Mean-field theory and entanglement in the transverse-field Ising model on a bow tie

Each site has a spin ½ with Pauli matrices X, Y, Z, and a string is a product of these. Is the lowest energy of a product of single-site states also a lower bound on the lowest eigenvalue E₀?
  (a) H = Z₁Z₂ + 2Z₁Z₃ + Z₂Z₃ + 2Z₃Z₄ + Z₃Z₅ + Z₄Z₅ − 2X₁ − X₂ − 2X₃ − 2X₄ − X₅
  (b) H = Z₁Z₂ − 3Z₁Z₃ − 2Z₂Z₃ + Z₃Z₄ + Z₃Z₅ − 3Z₄Z₅ − 4X₁ − 2X₂ − 4X₃ − 2X₄ − 2X₅

Bounds are rounded outwards (lower ones down, upper ones up). Percentages come from the rounded numbers as printed.

(a) Such a product, with Bloch vectors (xᵢ, yᵢ, zᵢ), has the energy E = z₁z₂ + 2z₁z₃ + z₂z₃ + 2z₃z₄ + z₃z₅ + z₄z₅ − 2x₁ − x₂ − 2x₃ − 2x₄ − x₅. Each vector has length at most 1, so with one Lagrange multiplier for each site,
  L = (5/2)(x₁² + z₁²) + (3/2)(x₂² + z₂²) + (7/2)(x₃² + z₃²) + (5/2)(x₄² + z₄²) + (3/2)(x₅² + z₅²) ≤ 23/2,
and completing the squares gives
  2E + L + 596/105 = (1/6)(3x₂ − 2)² + (1/6)(3x₅ − 2)² + (1/10)(5x₁ − 4)² + (1/10)(5x₄ − 4)² + (1/14)(7x₃ − 4)² + (1/6)(2z₁ + 3z₂ + 2z₃)² + (1/66)(11z₁ + 8z₃)² + (1/6)(2z₃ + 2z₄ + 3z₅)² + (1/66)(8z₃ + 11z₄)² + (5/22)z₃².
So every product of single-site states, and every mixture of them, has E ≥ −(23/2 + 596/105)/2 = −3607/420 ≥ −8.5881.

Now allow entanglement, and start from the state with X₁ = X₂ = X₃ = X₄ = X₅ = 1. With c = cos θ and s = sin θ, U = exp(iθG/2) has U†PU = cP + i·sPG if P anticommutes with G. Apply U in turn for
  G = Z₃Y₄, c₁ = 15/17, s₁ = −8/17
  G = Y₁Z₃, c₂ = 15/17, s₂ = −8/17
  G = Y₄Z₅, c₃ = 24/25, s₃ = −7/25
  G = Y₁Z₂, c₄ = 24/25, s₄ = −7/25
Only products of the fixed strings have nonzero means in the starting state, so ⟨Z₁Z₂⟩ = c₂s₄ = −21/85, ⟨Z₁Z₃⟩ = s₂c₄ = −192/425, ⟨Z₂Z₃⟩ = ⟨Z₃Z₅⟩ = 0, ⟨Z₃Z₄⟩ = s₁c₃ = −192/425, ⟨Z₄Z₅⟩ = c₁s₃ = −21/85, ⟨X₁⟩ = c₂c₄ = 72/85, ⟨X₂⟩ = c₄ = 24/25, ⟨X₃⟩ = c₁c₂ = 225/289, ⟨X₄⟩ = c₁c₃ = 72/85, ⟨X₅⟩ = c₃ = 24/25. This gives ⟨H⟩ = −21/85 + 2·(−192/425) + 2·(−192/425) − 21/85 − 2·(72/85) − 24/25 − 2·(225/289) − 2·(72/85) − 24/25 ≤ −9.1665. That is 6.7% deeper than the bound on products. So mean-field theory gives no lower bound, and every ground state is entangled.

On any set of mutually anticommuting strings P, Σ⟨P⟩² ≤ 1, because the operator Σ⟨P⟩P has the mean Σ⟨P⟩² and squares to that same number. These inequalities can be added with weights. The weighted sets
  1 × {Z₁Z₂, X₁}
  1 × {Z₁Z₃, X₁}
  1 × {Z₁Z₃, X₃}
  1 × {Z₂Z₃, X₂}
  1 × {Z₃Z₄, X₃}
  1 × {Z₃Z₄, X₄}
  1 × {Z₃Z₅, X₅}
  1 × {Z₄Z₅, X₄}
add up to ⟨Z₁Z₂⟩² + 2⟨Z₁Z₃⟩² + ⟨Z₂Z₃⟩² + 2⟨Z₃Z₄⟩² + ⟨Z₃Z₅⟩² + ⟨Z₄Z₅⟩² + 2⟨X₁⟩² + ⟨X₂⟩² + 2⟨X₃⟩² + 2⟨X₄⟩² + ⟨X₅⟩² ≤ 8. By Cauchy–Schwarz, with each squared coupling divided by its coefficient in that sum,
  ⟨H⟩² ≤ 8·(1 + 4/2 + 1 + 4/2 + 1 + 1 + 4/2 + 1 + 4/2 + 4/2 + 1) = 128,
so all states have ⟨H⟩ ≥ −8√2 ≥ −11.3138.

Hence −11.3138 ≤ E₀ ≤ −9.1665, a gap of 23% of the trial energy's depth below the spectrum's mean (at 0). Numerically (uncertified) E₀ ≈ −9.2491, so the lower bound has 96% of the slack.

(b) Here E = z₁z₂ − 3z₁z₃ − 2z₂z₃ + z₃z₄ + z₃z₅ − 3z₄z₅ − 4x₁ − 2x₂ − 4x₃ − 2x₄ − 2x₅. With
  L = 5(x₁² + z₁²) + 3(x₂² + z₂²) + 6(x₃² + z₃²) + 4(x₄² + z₄²) + 4(x₅² + z₅²) ≤ 22,
we have
  2E + L + 46/5 = (2x₄ − 1)² + (2x₅ − 1)² + (1/3)(3x₂ − 2)² + (2/3)(3x₃ − 2)² + (1/5)(5x₁ − 4)² + (1/3)(z₁ + 3z₂ − 2z₃)² + (7/6)(2z₁ − z₃)² + (1/4)(z₃ + 4z₄ − 3z₅)² + (7/4)(z₃ + z₅)² + (3/2)z₃².
So every product of single-site states has E ≥ −(22 + 46/5)/2 = −78/5 = −15.6.

Now allow entanglement, and start from the state with X₁ = X₂ = X₃ = X₄ = X₅ = 1. Apply U in turn for
  G = Y₄Z₅, c₁ = 4/5, s₁ = 3/5
  G = Y₁Z₃, c₂ = 12/13, s₂ = 5/13
  G = Z₂Y₃, c₃ = 24/25, s₃ = 7/25
  G = Y₃Z₅, c₄ = 40/41, s₄ = −9/41
Then ⟨Z₁Z₂⟩ = 0, ⟨Z₁Z₃⟩ = s₂c₃c₄ = 192/533, ⟨Z₂Z₃⟩ = c₂s₃c₄ = 672/2665, ⟨Z₃Z₄⟩ = s₁c₂c₃s₄ = −7776/66625, ⟨Z₃Z₅⟩ = c₂c₃s₄ = −2592/13325, ⟨Z₄Z₅⟩ = s₁ = 3/5, ⟨X₁⟩ = c₂ = 12/13, ⟨X₂⟩ = c₃ = 24/25, ⟨X₃⟩ = c₂c₃c₄ = 2304/2665, ⟨X₄⟩ = c₁ = 4/5, ⟨X₅⟩ = c₁c₄ = 32/41. This gives ⟨H⟩ = −3·(192/533) − 2·(672/2665) − 7776/66625 − 2592/13325 − 3·(3/5) − 4·(12/13) − 2·(24/25) − 4·(2304/2665) − 2·(4/5) − 2·(32/41) ≤ −15.9276. That is 2.1% deeper than the bound on products, so the ground state is entangled.

The weighted sets
  2 × {Z₁Z₂, X₁}
  4 × {Z₁Z₃, X₁}
  2 × {Z₁Z₃, X₃}
  3 × {Z₂Z₃, X₂}
  1 × {Z₂Z₃, X₃}
  2 × {Z₃Z₄, X₃}
  2 × {Z₃Z₅, X₃}
  3 × {Z₄Z₅, X₄}
  3 × {Z₄Z₅, X₅}
add up to 2⟨Z₁Z₂⟩² + 6⟨Z₁Z₃⟩² + 4⟨Z₂Z₃⟩² + 2⟨Z₃Z₄⟩² + 2⟨Z₃Z₅⟩² + 6⟨Z₄Z₅⟩² + 6⟨X₁⟩² + 3⟨X₂⟩² + 7⟨X₃⟩² + 3⟨X₄⟩² + 3⟨X₅⟩² ≤ 22. By Cauchy–Schwarz,
  ⟨H⟩² ≤ 22·(1/2 + 9/6 + 4/4 + 1/2 + 1/2 + 9/6 + 16/6 + 4/3 + 16/7 + 4/3 + 4/3) = 6677/21,
so all states have ⟨H⟩ ≥ −17.8313.

Hence −17.8313 ≤ E₀ ≤ −15.9276, a gap of 12% of the trial energy's depth below the spectrum's mean (at 0). Numerically E₀ ≈ −16.1754, so the lower bound has 87% of the slack.